Seven quantum particles joined as a network of 9 bonds: bounds from springs

Seven distinguishable particles of mass 1 move in the three-dimensional continuum at zero total momentum. They are bonded along 12, 15, 16, 23, 25, 37, 46, 47, 67, and H = Σpᵢ²/2mᵢ + Σ_bonds v(r), with ħ = 1. Bound the ground-state energy E for v = ln r and v = r⁶.

Bounds are rounded outwards (lower ones down, upper ones up), and the constants in their formulas in the safe direction. Percentages come from the printed numbers.

If the kinetic energy is at least Σap², with each p conjugate to its bond, then E is at least the sum of the lowest levels e(a) of ap² + v. The naive split divides each particle's 1/2m equally among its bonds. Any springs kr²/2 on the bonds give a split that wastes nothing: if their ground state has ⟨r²⟩ = (3/2)D on a bond, then a = kD²/2 and p = Σₗ⟨rₗ·r⟩pₗ/⟨r²⟩ (optimized Hall–Post). In the tables D, a and e are rounded down in turn, and sums count each bond of a row. For k = 1 the normal modes' z = ω² solve (z − 3)(z² − 6z + 7)(z³ − 9z² + 23z − 13) = 0, and are 0.786, 1.59, 3, 3.54, 4.41, 4.68, so Σω = ΣD ≈ 10.02.
bonds | naive a | D | a
12, 67 | 1/6 + 1/6 = 1/3 | 1.04078 | 0.54161
15, 46 | 1/6 + 1/4 = 5/12 | 1.10849 | 0.61437
16 | 1/6 + 1/6 = 1/3 | 1.14244 | 0.65258
23, 37 | 1/6 + 1/4 = 5/12 | 1.18041 | 0.69668
25, 47 | 1/6 + 1/4 = 5/12 | 1.11017 | 0.61623

For v = ln r, scaling gives e(a) ≥ 1.04433 + (ln a)/2. The best springs obey k ∝ 1/D, solved by iteration (0.06 s) and rounded.
bond | naive e | e at k = 1 | tuned k | D | a | e
12 (×2) | 0.4950 | 0.73772 | 1 | 1.06482 | 0.56692 | 0.76056
15 (×2) | 0.6065 | 0.80075 | 0.93 | 1.14696 | 0.61171 | 0.79858
16 | 0.4950 | 0.83091 | 0.88 | 1.20735 | 0.64138 | 0.82226
23 (×2) | 0.6065 | 0.86361 | 0.83 | 1.28122 | 0.68123 | 0.85240
25 (×2) | 0.6065 | 0.80226 | 0.92 | 1.15280 | 0.61131 | 0.79825
Summing over bonds gives E ≥ 5.1240 (naive), 7.23959 (k = 1) and 7.24184 (tuned k). Parabolas α + 0.393 kr²/2 that touch v lie above it, so envelope theory gives Σα + (3/2)Σω ≤ 0.1090 + 14.3603 × √0.393, and E ≤ 9.1115. A Gaussian with variances sD has ⟨H⟩ ≤ 3.5901/s + 4.5 ln s + 3.9676, so E ≤ 7.4511 at s = 0.798. Write it as exp(−ρ²/4s). Any function of this hyperradius ρ sees at most −0.79780∇² + 9 ln ρ − 8.7844 in 18 dimensions, the operator that reproduces those terms, so E ≤ 7.4097.
Thus 7.24184 ≤ E ≤ 7.4097. Relative to ⟨T⟩ = 4.5, the three splits fall short by 51%, 3.8% and 3.7%, and the envelope misses by 38%. Tuning the springs closes 1% of the gap left at k = 1.

For v = r⁶, scaling gives e(a) ≥ 4.33859 a^(3/4). The best springs obey k ∝ D², solved by iteration (0.06 s) and rounded.
bond | naive e | e at k = 1 | tuned k | D | a | e
12 (×2) | 1.903 | 2.7391 | 0.85 | 1.09924 | 0.51353 | 2.6319
15 (×2) | 2.250 | 3.0107 | 0.94 | 1.14972 | 0.62127 | 3.0360
16 | 1.903 | 3.1500 | 0.97 | 1.17016 | 0.66409 | 3.1916
23 (×2) | 2.250 | 3.3084 | 1 | 1.19028 | 0.70838 | 3.3500
25 (×2) | 2.250 | 3.0175 | 0.94 | 1.15060 | 0.62222 | 3.0395
Summing over bonds gives E ≥ 19.209 (naive), 27.3014 (k = 1) and 27.3064 (tuned k). Parabolas α + 4.37 kr²/2 that touch v lie below it, so envelope theory gives Σα + (3/2)Σω ≥ −10.155 + 14.563 × √4.37, and E ≥ 20.288. A Gaussian with variances sD has ⟨H⟩ ≤ 3.6409/s + 1440.4 s³, so E ≤ 28.494 at s = 0.17. Functions of its hyperradius see at most −0.80909∇² + 0.18187 ρ⁶ in 18 dimensions, so E ≤ 28.149.
Thus 27.3064 ≤ E ≤ 28.149. Relative to the best upper bound, the three splits fall short by 32%, 3.0% and 3.0%, and the envelope misses by 28%. Tuning the springs closes under 1% of the gap left at k = 1.